A sum of squares for a cluster–Ising model on an open chain of four sites

Each site has a spin ½ with Pauli matrices X, Y, Z, and a string is a product of these. Enclose the lowest eigenvalue E₀ of
  (a) H = −2X₁Z₂ − 2Z₁X₂Z₃ − 2Z₂X₃Z₄ − 2Z₃X₄ + X₁X₂ + X₂X₃ + X₃X₄
  (b) H = −3X₁Z₂ − 3Z₁X₂Z₃ − 3Z₂X₃Z₄ − 3Z₃X₄ − 4Z₁Z₂ − 4Z₂Z₃ − 4Z₃Z₄
  (c) H = −X₁Z₂ − Z₁X₂Z₃ − Z₂X₃Z₄ − Z₃X₄ − Z₁Z₂ − Z₂Z₃ − Z₃Z₄

Bounds are rounded outwards (lower ones down, upper ones up). Unless stated otherwise, percentages come from the rounded numbers as printed.

(a) Giving each term its own lowest eigenvalue, E₀ ≥ −11. The aim is to write the energy as a constant plus squares A†A, whose means cannot be negative. H is unchanged by the site permutation (1 4)(2 3). Average the ground state over the group that this generates, and write ≃ between operators that then have equal means. Then H ≃ −4X₁Z₂ − 4Z₁X₂Z₃ + 2X₁X₂ + X₂X₃. In A†A, two strings with real coefficients leave a cross term only if they commute, and a relative factor i reverses that. Take
  A₁ = 6 − X₁X₃ − 6Z₂Y₃Y₄
    A₁² = 73 − 12X₁X₃ − 72Z₂Y₃Y₄ ≃ 73 − 12X₁X₃ − 72Y₁Y₂Z₃
  A₂ = 4X₁ − 8Z₂ − 2iX₁Y₂ − iY₂X₃ + 4iZ₁Y₂Z₃
    A₂†A₂ = 101 − 64X₁Z₂ + 32Y₁Y₂Z₃ + 32X₁X₂ + 16X₂X₃ − 64Z₁X₂Z₃ + 4X₁X₃
Let W = A₁² + 3A₂†A₂, and compare it with the energy term by term:
operator | coefficient in W | in 48H
X₁Z₂ | 3·(−64) = −192 | −192
Z₁X₂Z₃ | 3·(−64) = −192 | −192
X₁X₂ | 3·32 = 96 | 96
X₂X₃ | 3·16 = 48 | 48
X₁X₃ | −12 + 3·4 = 0 | 0
Y₁Y₂Z₃ | −72 + 3·32 = 24 | 0
1 | 73 + 3·101 = 376 | 0
So 48H ≃ W − 376 − 24Y₁Y₂Z₃. As ⟨W⟩ ≥ 0 and no string's mean exceeds 1 in size, E₀ ≥ (−376 − 24)/48 = −25/3 ≥ −8.3334.

For an upper bound, start from the state with X₁Z₂ = Z₁X₂Z₃ = Z₃X₄ = Z₂X₃Z₄ = 1. With c = cos θ and s = sin θ, U = exp(iθG/2) has U†PU = cP + i·sPG if P anticommutes with G. Apply U in turn for
  G = Y₃, c₁ = 40/41, s₁ = 9/41
  G = Y₂, c₂ = 40/41, s₂ = 9/41
Only products of the fixed strings have nonzero means in the starting state, so ⟨X₁Z₂⟩ = c₂ = 40/41, ⟨Z₁X₂Z₃⟩ = ⟨Z₂X₃Z₄⟩ = c₁c₂ = 1600/1681, ⟨Z₃X₄⟩ = c₁ = 40/41, ⟨X₁X₂⟩ = −s₂ = −9/41, ⟨X₂X₃⟩ = 0, ⟨X₃X₄⟩ = −s₁ = −9/41. This gives ⟨H⟩ = −2·(40/41) − 2·(1600/1681) − 2·(1600/1681) − 2·(40/41) − 9/41 − 9/41 ≤ −8.1487.

Hence −8.3334 ≤ E₀ ≤ −8.1487, a gap of 2.3% of the trial energy's depth below the spectrum's mean (at 0). Numerically (uncertified) E₀ ≈ −8.2398, so the lower bound has 51% of the slack. Of the unrounded lower bound's slack in the ground state, in shares rounded to add up, the squares in turn hold 28%, 62%, and the leftover terms 10%.

(b) Term by term, E₀ ≥ −24. Average as before. Then H ≃ −6X₁Z₂ − 6Z₁X₂Z₃ − 8Z₁Z₂ − 4Z₂Z₃. Take
  A₁ = 6 − 6Z₁X₂Z₃ − 4Z₂Z₃ − 3iY₂Z₃
    A₁†A₁ = 97 − 72Z₁X₂Z₃ − 48Z₂Z₃ − 36Z₁Z₂ + 24X₂
  A₂ = 8Z₁X₂Z₃ − 2iZ₁X₂Y₃ − 6Z₁X₂X₄ − 5Z₁X₂Z₄
    A₂†A₂ = 129 − 32X₃ − 96Z₃X₄ − 80Z₃Z₄ ≃ 129 − 32X₂ − 96X₁Z₂ − 80Z₁Z₂
Let W = 4A₁†A₁ + 3A₂†A₂:
operator | in W | in 48H
X₁Z₂ | 3·(−96) = −288 | −288
Z₁X₂Z₃ | 4·(−72) = −288 | −288
Z₁Z₂ | 4·(−36) + 3·(−80) = −384 | −384
Z₂Z₃ | 4·(−48) = −192 | −192
X₂ | 4·24 + 3·(−32) = 0 | 0
1 | 4·97 + 3·129 = 775 | 0
So 48H ≃ W − 775. As ⟨W⟩ ≥ 0, E₀ ≥ −775/48 ≥ −16.1459.

For an upper bound, start from the state with X₁Z₂ = Z₁X₂Z₃ = Z₃X₄ = Z₂X₃Z₄ = 1. Apply U in turn for
  G = Y₄, c₁ = 4/5, s₁ = 3/5
  G = Z₁Y₂, c₂ = 4/5, s₂ = 3/5
  G = Y₁, c₃ = 4/5, s₃ = 3/5
Then ⟨X₁Z₂⟩ = c₃ = 4/5, ⟨Z₁X₂Z₃⟩ = c₂c₃ = 16/25, ⟨Z₂X₃Z₄⟩ = c₁c₂ = 16/25, ⟨Z₃X₄⟩ = c₁ = 4/5, ⟨Z₁Z₂⟩ = s₃ = 3/5, ⟨Z₂Z₃⟩ = s₂ = 3/5, ⟨Z₃Z₄⟩ = s₁ = 3/5. This gives ⟨H⟩ = −3·(4/5) − 3·(16/25) − 3·(16/25) − 3·(4/5) − 4·(3/5) − 4·(3/5) − 4·(3/5) = −15.84.

Hence −16.1459 ≤ E₀ ≤ −15.84, a gap of 1.9% of the trial energy's depth below the spectrum's mean (at 0). Numerically E₀ ≈ −16.0233, so the upper bound has 60% of the slack. The squares hold 57%, 43%.

(c) Term by term, E₀ ≥ −7. Average as before. Then H ≃ −2X₁Z₂ − 2Z₁X₂Z₃ − 2Z₁Z₂ − Z₂Z₃. Take
  A₁ = 5 − 12Z₁X₂Z₃ − 6iY₂Z₃ − 2X₁Z₃ + 6Y₁Y₂Z₃
    A₁†A₁ = 245 − 120Z₁X₂Z₃ − 20X₁Z₃ + 60Y₁Y₂Z₃ − 144Z₁Z₂ − 144X₁Z₂
  A₂ = 6 − 6Z₂Z₃ + 2iZ₁Y₂ − 5Y₁Y₂Z₃
    A₂†A₂ = 101 − 72Z₂Z₃ − 60Y₁Y₂Z₃ − 24Z₁X₂Z₃ + 20X₁Z₃
Let W = A₁†A₁ + A₂†A₂:
operator | in W | in 72H
X₁Z₂ | −144 | −144
Z₁X₂Z₃ | −120 − 24 = −144 | −144
Z₁Z₂ | −144 | −144
Z₂Z₃ | −72 | −72
X₁Z₃ | −20 + 20 = 0 | 0
Y₁Y₂Z₃ | 60 − 60 = 0 | 0
1 | 245 + 101 = 346 | 0
So 72H ≃ W − 346. Thus E₀ ≥ −173/36 ≥ −4.8056.

For an upper bound, start from the state with X₁Z₂ = Z₁X₂Z₃ = Z₃X₄ = Z₂X₃Z₄ = 1. Apply U in turn for
  G = Y₁, c₁ = 15/17, s₁ = 8/17
  G = Y₃Z₄, c₂ = 15/17, s₂ = 8/17
  G = Y₄, c₃ = 15/17, s₃ = 8/17
Then ⟨X₁Z₂⟩ = c₁ = 15/17, ⟨Z₁X₂Z₃⟩ = c₁c₂ = 225/289, ⟨Z₂X₃Z₄⟩ = c₂c₃ = 225/289, ⟨Z₃X₄⟩ = c₃ = 15/17, ⟨Z₁Z₂⟩ = s₁ = 8/17, ⟨Z₂Z₃⟩ = s₂ = 8/17, ⟨Z₃Z₄⟩ = s₃ = 8/17. This gives ⟨H⟩ = −15/17 − 225/289 − 225/289 − 15/17 − 8/17 − 8/17 − 8/17 = −1368/289 ≤ −4.7335.

Hence −4.8056 ≤ E₀ ≤ −4.7335, a gap of 1.5% of the trial energy's depth below the spectrum's mean (at 0). Numerically E₀ ≈ −4.7588, so the lower bound has 65% of the slack. The squares hold 12%, 88%.